Stability against breakup of charges (+5, −1, −2, −2) of masses (∞, 5, 5, 1) in a plane

Four point charges move in a continuous plane, with H = Σ pᵢ²/2mᵢ + Σᵢ<ⱼ qᵢqⱼ/rᵢⱼ and ħ = 1. Particles 1 to 4 have charges +5, −1, −2, −2 and masses ∞, 5, 5, 1. E is the bottom of the spectrum. Labels such as 12 name groups of particles. Is there a bound state, and by how much?

All bounds are rounded outwards (lower ones down, upper ones up). Percentages come from the printed numbers and, except the first trial function's, are rounded down.

By the HVZ theorem the continuum starts at the lowest breakup into two fragments. A trial energy proves binding only against lower bounds on those. A fragment with no attraction counts as 0, and a pair with attraction −g/r and ν = 1/mᵢ + 1/mⱼ has −2g²/ν. Triples are bounded below by a verified local energy (Barta) or by their pairs. Upper bounds come from Gaussians or from their own breakups. Rounded outwards:
12: g = 5, ν = 0.2, energy −250
13: g = 10, ν = 0.2, energy −1000
14: g = 10, ν = 1, energy −200
123: [−1115.77, −1113.02], at least 11% below its pair 13
124: [−389.91, −389.01], at least 55% below its pair 12
134: [−1079.89, −1077.20], at least 7.7% below its pair 13

The breakups are:
fragments | their charges | energy
123 + 4 | +2, −2 | [−1115.77, −1113.02]
134 + 2 | +1, −1 | [−1079.89, −1077.20]
13 + 24 | +3, −3 | −1000
124 + 3 | +2, −2 | [−389.91, −389.01]
12 + 34 | +4, −4 | −250
14 + 23 | +3, −3 | −200
234 + 1 | −5, +5 | 0
The lowest is 123 + 4. If the lowest breakup has oppositely charged fragments, their 1/r tail binds them. Here every breakup is of that type. So the system is bound whatever a trial function gives.

A first trial function is exp(−Σ aᵢⱼrᵢⱼ²), with a₁₂ = 420, a₁₃ = 3900, a₁₄ = 28 and the rest zero. Its kinetic energy is Σaν ≈ (420 × 0.2 + 3900 × 0.2 + 28 × 1) ≈ 892. Each ⟨1/r⟩ is √(2π/Ω), where Ω is the pair's resistance in a network of conductances aᵢⱼ: Ω₁₂ = 0.002381, Ω₁₃ = 2.564×10⁻⁴, Ω₁₄ = 0.03571, Ω₂₃ = 0.002637, Ω₂₄ = 0.03810, Ω₃₄ = 0.03597. The potential energy is −5 × 51.37 − 10 × 156.5 − 10 × 13.26 + 2 × 48.81 + 2 × 12.84 + 4 × 13.22 ≈ −1778. The total, about −886, is 21% short of −1115.77.

Sums of such Gaussians, with every aᵢⱼ locally optimized as a random search adds terms, under a growing cap on their widths, give in ball arithmetic the upper bounds U. Margins are relative, and rounded down.
Gaussians | U | margin below −1115.77 | below −1113.02 (no proof) | seconds
1 | −887 | −20.6% | −20.4% | 0.09
3 | −1088 | −2.49% | −2.25% | 0.1
8 | −1134 | 1.63% | 1.88% | 0.3
20 | −1148.15 | 2.90% | 3.15% | 0.7
60 | −1152.07 | 3.25% | 3.50% | 2.0
200 | −1152.44 | 3.28% | 3.54% | 11

U first passes −1115.77 with eight Gaussians. The system is bound, by at least 36.6. A separate splitting of H into triples gives E ≥ −1159.4, so the binding energy is at most 46.4.

In the last trial state (⟨1/r⟩ is rounded so as to raise the energy, and ⟨r⟩ is uncertified):
pairs | qᵢqⱼ | ⟨1/r⟩ | ⟨r⟩ | ⟨r⟩ of the pair alone
12 | −5 | 72.820 | 0.0294 | 0.0200
13 | −10 | 196.38 | 0.0103 | 0.0100
14 | −10 | 19.917 | 0.106 | 0.0500
23 | +2 | 57.221 | 0.0321 | –
24 | +2 | 16.339 | 0.113 | –
34 | +4 | 18.777 | 0.107 | –